Six neutrons in the 0j15/2 shell with a Gaussian force: bounds on the lowest I = 25 level

Six neutrons occupy one j = 15/2 orbit, a finite basis of 16 states. In MeV,
H = −2 n₀ − 0.88 n₂ − 0.46 n₄ − 0.32 n₆ − 0.25 n₈ − 0.21 n₁₀ − 0.18 n₁₂ − 0.15 n₁₄,
where n_J counts the pairs of angular momentum J = 0, 2, …, 14. The pair energies come, scaled and rounded, from an attraction ∝ exp(−r²/μ²) that is the same in all partial waves, with μ = 0.5 in units of the oscillator length. Bound E, the lowest of the two levels with total spin I = 25.

Bounds are rounded outwards (lower ones down, upper ones up), and the certificate's collected terms down. Gaps and percentages come from the printed numbers.

⟨H⟩ depends only on the mean n_J ≥ 0, so minimizing it under any conditions that every state obeys bounds E from below. There are 6·5/2 = 15 pairs, so E ≥ 15·(−2) = −30. Written as a sum over pairs, I² fixes X = 6 n₂ + 20 n₄ + 42 n₆ + 72 n₈ + 110 n₁₀ + 156 n₁₂ + 210 n₁₄ at I(I + 1) + 6·4·j(j + 1) = 650 + 1530 = 2180. These sum rules give −10.80, at n₀ = 97/21 and n₁₄ = 218/21.

The square of the rank-k multipole operator (k = 2, …, 15) can't be negative. Recoupled into pairs, it is G_k = 6 + 2 Σ R_k(J) n_J ≥ 0, with R_k(J) = −16{15/2 15/2 J; 15/2 15/2 k} (a 6j symbol). With v particles unpaired (the seniority), the quasi-spin Casimir gives n₀ = (6 − v)(12 − v)/32. Only v = 6 occurs here, so n₀ = 0.

Of these 15 inequalities the minimum violates eight. Each step imposes the violated one that raises the bound most. Only the closest runners-up are named, and bounds come from the unrounded minima.
1. Imposing n₀ ≤ 0 gives E ≥ −5.73, at n₂ ≈ 4.755 and n₁₄ ≈ 10.245. In its place, G₃ (which was −9.1) would give −6.60, G₇ (which was −6.8) would give −7.23 and G₅ (which was −12) would give −7.92.
2. G₃ = 6 − (881790 n₀ + 642694 n₂ + 194470 n₄ − 236642 n₆ − 400722 n₈ − 164970 n₁₀ + 294294 n₁₂ + 248430 n₁₄)/440895 is −6.70 there. Imposing G₃ ≥ 0 gives E ≥ −4.46, at n₂ ≈ 2.57, n₈ ≈ 3.23 and n₁₄ ≈ 9.20. In its place, G₅ (which was −6.6) would give −5.05 and G₁₅ (which was −0.53) would give −5.50.
3. G₅ = 6 − (25194 n₀ + 9386 n₂ − 8758 n₄ − 7462 n₆ + 6738 n₈ + 4914 n₁₀ − 9438 n₁₂ + 11154 n₁₄)/12597 is −5.79 there. Imposing G₅ ≥ 0 gives E ≥ −4.01, at n₂ ≈ 1.52, n₆ ≈ 3.57, n₁₂ ≈ 1.10 and n₁₄ ≈ 8.81. In its place, G₄ (which was −0.75) would give −4.43.
4. G₄ = 6 + (529074 n₀ + 297882 n₂ − 57214 n₄ − 233478 n₆ − 82278 n₈ + 179010 n₁₀ + 85722 n₁₂ − 248430 n₁₄)/264537 is −3.4 there. Imposing G₄ ≥ 0 gives E ≥ −3.97, at n₂ ≈ 1.67, n₆ ≈ 1.36, n₈ ≈ 1.86, n₁₂ ≈ 2.69 and n₁₄ ≈ 7.43.
Now all 15 hold. For a certificate, subtract the conditions with rounded multipliers, collect terms, and give all 15 pairs the lowest coefficient:
H ≥ H − 0.9092 (−n₀) − 0.1835 G₃ − 0.08213 G₅ − 0.01073 G₄ − 0.002939 (X − 2180)
≥ 4.7488 − 0.5810 n₀ − 0.5811 n₂ − 0.4927 n₄ − 0.5812 n₆ − 0.5812 n₈ − 0.5772 n₁₀ − 0.5811 n₁₂ − 0.5810 n₁₄
≥ 4.7488 − 15·0.5812 ≥ −3.97.
Leaving out one group at a time, the linear program falls to −5.73 without the odd-rank G_k, to −5.09 without seniority and to −4.01 without the even-rank G_k.

Trial states in this sector bound E from above. One of greatest G₂, with n_J ≈ 0, 0.14, 0.83, 0.84, 1.47, 2.37, 3.74, 5.60, gives E ≤ −3.15. The best I = 25 vector in 7 determinants (8 ms), with n_J ≈ 0, 0.15, 0.82, 0.95, 1.32, 2.27, 4.00, 5.50, gives E ≤ −3.16. The best vector's excess of 0.81 MeV over −3.97 comes from the certificate's terms (multiplier times value in the unrounded state), led by 0.1835·2.21 for G₃ (50%), 0.08213·3.57 for G₅ (36%), 0.0885·0.819 for n₄ (9%) and 0.01073·2.41 for G₄ (3%).

For O of the form a†a†a† (T1) or a†a†a (T2), the three-body terms of O†O + OO† ≥ 0 cancel, which leaves 40 matrix conditions on the n_J, of size ≤ 8. Step 4 violates 13, above all T2 at rank 7/2. That one implies 45 n₀ + 33 n₂ + 49 n₄ + 8 n₆ − 8 n₈ + 117 n₁₀ + n₁₂ − 36 n₁₄ ≥ 0, where step 4 has −214, and this cut alone gives −3.96. With all 40, a minimum (uncertified) has n_J ≈ 0, 1.00, 0.35, 0.91, 1.24, 1.88, 3.47, 6.15.
conditions | E ≥ | gap | time
sum rules | −10.80 | 413% | <1 ms
linear program | −3.97 | 44% | 1 ms
+ T1 | −3.96 | 43% | 20 ms
+ T2 | −3.59 | 23% | 50 ms
Gaps to the upper bound are shares of the 1.85 MeV spread of the pair energies. So −3.59 ≤ E ≤ −3.16 MeV, with the lower bound from the T2 row, whose own certificate isn't printed.

Nearby spins have these numbers of levels, two lower bounds and upper bound.
I | levels | linear program | + T1, T2 | E ≤
21 | 6 | −4.98 | −4.64 | −4.22
22 | 6 | −4.85 | −4.51 | −4.22
23 | 3 | −4.26 | −3.87 | −3.56
24 | 4 | −4.57 | −4.24 | −4.15
25 | 2 | −3.97 | −3.59 | −3.16
26 | 2 | −3.82 | −3.44 | −3.33
27 | 1 | −3.66 | −3.29 | −2.86
28 | 1 | −3.50 | −3.13 | −2.90
A further trial vector, of unrestricted spin, puts the ground state at or below −7.73. Run on all 30 possible spins, listed or not, the linear program proves that it has I = 0, the least bound among the rest being −6.95 at I = 2.